Consistent marginals for the spin-(½, 1) XX sawtooth chain with single-ion anisotropy and off-diagonal exchange

Each cell n ∈ ℤ has spins aₙ and bₙ of lengths ½ and 1 (ħ = 1), and

H = Σₙ [aˣₙbˣₙ + aʸₙbʸₙ + bˣₙaˣₙ₊₁ + bʸₙaʸₙ₊₁ + 1.5 (aˣₙaˣₙ₊₁ + aʸₙaʸₙ₊₁) − 0.25 (bᶻₙ)² + aᶻₙbˣₙ + aˣₙbᶻₙ + bᶻₙaˣₙ₊₁ + bˣₙaᶻₙ₊₁].

Bound the ground-state energy per cell, e, by requiring a cluster's density matrix to look translation invariant.

Gaps and percentages come from the printed, rounded numbers, unless stated otherwise.

On the consecutive sites a₁, b₁, a₂, b₂ (written a₁…b₂), sharing each term equally among its copies gives

K = (1/2) (aˣ₁bˣ₁ + aʸ₁bʸ₁ + aˣ₂bˣ₂ + aʸ₂bʸ₂ + aᶻ₁bˣ₁ + aˣ₁bᶻ₁ + aᶻ₂bˣ₂ + aˣ₂bᶻ₂) + bˣ₁aˣ₂ + bʸ₁aʸ₂ + (3/2) (aˣ₁aˣ₂ + aʸ₁aʸ₂) − (1/8) [(bᶻ₁)² + (bᶻ₂)²] + bᶻ₁aˣ₂ + bˣ₁aᶻ₂,

whose translates add up to H. The lowest of the 36 levels of K is −1.6216. So e ≥ −1.6216 (bounds are verified and rounded outwards). Averaged over translations, the true state has the same reduced density matrix (marginal) on a₁b₁ and a₂b₂, and minimizing ⟨K⟩ under that condition raises the bound to −1.5683. To see what matters, each row below requires one more operator to have the same mean on all its copies in the cluster. Each was picked for its gain and simplicity, from up to 13 tried at that step.

operator | copies' means in the previous optimal density matrix | e ≥ | part of the full gain so far | lost if only this row is dropped (from unrounded values)
aᶻₙbˣₙ | −0.43, −0.17 | −1.5771 | 83% | 33%
(bˣₙ)² | 0.841, 0.899 | −1.5745 | 88% | under 0.1%
(bᶻₙ)² | 0.643, 0.682 | −1.5736 | 90% | 5%
aᶻₙbᶻₙ | −0.211, −0.195 | −1.5733 | 91% | 6%
aʸₙbʸₙ | −0.023, −0.039 | −1.5716 | 94% | 8%
aᶻₙbˣₙ + aˣₙbᶻₙ | −0.435, −0.450 | −1.5687 | 99% | 5%

The multipliers of these conditions add terms that cancel between translates. Rounded, they give the certificate

K′ = 0.5 (aˣ₁bˣ₁ + aʸ₁bʸ₁) + 0.5 (aˣ₂bˣ₂ + aʸ₂bʸ₂) + bˣ₁aˣ₂ + bʸ₁aʸ₂ + 1.5 (aˣ₁aˣ₂ + aʸ₁aʸ₂) − 0.3 (bᶻ₁)² + 0.05 (bᶻ₂)² + 1.1 (aᶻ₁bˣ₁ + aˣ₁bᶻ₁) − 0.1 (aᶻ₂bˣ₂ + aˣ₂bᶻ₂) + bᶻ₁aˣ₂ + bˣ₁aᶻ₂ − 0.2 aᶻ₁bˣ₁ + 0.2 aᶻ₂bˣ₂ − 0.5 aᶻ₁bᶻ₁ + 0.5 aᶻ₂bᶻ₂ + 0.9 aʸ₁bʸ₁ − 0.9 aʸ₂bʸ₂.

The multiplier of (bˣₙ)² rounds to zero. The lowest of the 36 levels of K′ is −1.57201. So e ≥ −1.5721. The last row's −1.5687 uses the multipliers before rounding, and the full −1.5683 uses all the conditions, in separate certificates.

Matrix-product states of bond dimension χ give e ≤ −1.56568 (χ = 2) and −1.56575 (χ = 4 to 32). The best product state found has −1.54998, so the correlation energy is about 0.01577. The table's three lower bounds impose no condition, equal means for the terms of H, and equal marginals. The gap from the third to −1.56575 is given relative to the correlation energy.

best cluster tried of each length | states | no condition | terms of H | marginals | gap | time
a₁b₁a₂ | 12 | −1.596 | −1.596 | −1.596 | 192% | 0.4 s
a₁…b₂ | 36 | −1.6216 | −1.5752 | −1.5683 | 16% | 0.03 s
a₁…a₃ | 72 | −1.5705 | −1.5695 | −1.56632 | 3.6% | 0.06 s
a₁…b₃ | 216 | −1.580 | −1.5685 | −1.56598 | 1.5% | 1 s

Hence −1.56598 ≤ e ≤ −1.56575. The lower bound comes from the marginals on a₁…b₃, by a separate certificate that is not printed. On a₁…b₃, operators outside H close 92% of the gap left at −1.5685.

uncertified mean (a selection) | optimum on 4 spins | on 6 | trial state
aˣₙbˣₙ + aʸₙbʸₙ | −0.339 | −0.341 | −0.342
bˣₙaˣₙ₊₁ + bʸₙaʸₙ₊₁ | −0.347 | −0.341 | −0.342
aˣₙaˣₙ₊₁ + aʸₙaʸₙ₊₁ | 0.115 | 0.117 | 0.118
(bᶻₙ)² | 0.652 | 0.647 | 0.647
aᶻₙbˣₙ + aˣₙbᶻₙ | −0.449 | −0.449 | −0.448
bᶻₙaˣₙ₊₁ + bˣₙaᶻₙ₊₁ | −0.443 | −0.449 | −0.448
aᶻₙbˣₙ | −0.282 | −0.284 | −0.284
(bˣₙ)² | 0.867 | 0.866 | 0.865

The optimum has entropy 0.85 bits on a₁…b₂ but 1.07 on a₁b₁, a drop that no translation-invariant state can have. On a₁…b₃ the drop is 0.048 bits.

With coefficient g on O = aᶻₙbˣₙ + aˣₙbᶻₙ + bᶻₙaˣₙ₊₁ + bˣₙaᶻₙ₊₁, equal marginals within a₁…a₃ and freshly optimized trial states with χ ≤ 16 give:

g | e ≥ | e ≤ | product state | gap | ⟨O⟩ at the optimum | in the trial state
0.25 | −1.0844 | −1.0747 | −0.9104 | 5.9% | −0.267 | −0.283
0.5 | −1.1863 | −1.1823 | −1.0805 | 3.9% | −0.556 | −0.575
1 | −1.56632 | −1.56575 | −1.54998 | 3.6% | −0.897 | −0.897
1.5 | −2.04636 | −2.04543 | −2.03889 | 14% | −1.008 | −1.006
2 | −2.5641 | −2.5624 | −2.5332 | 5.8% | −1.058 | −1.056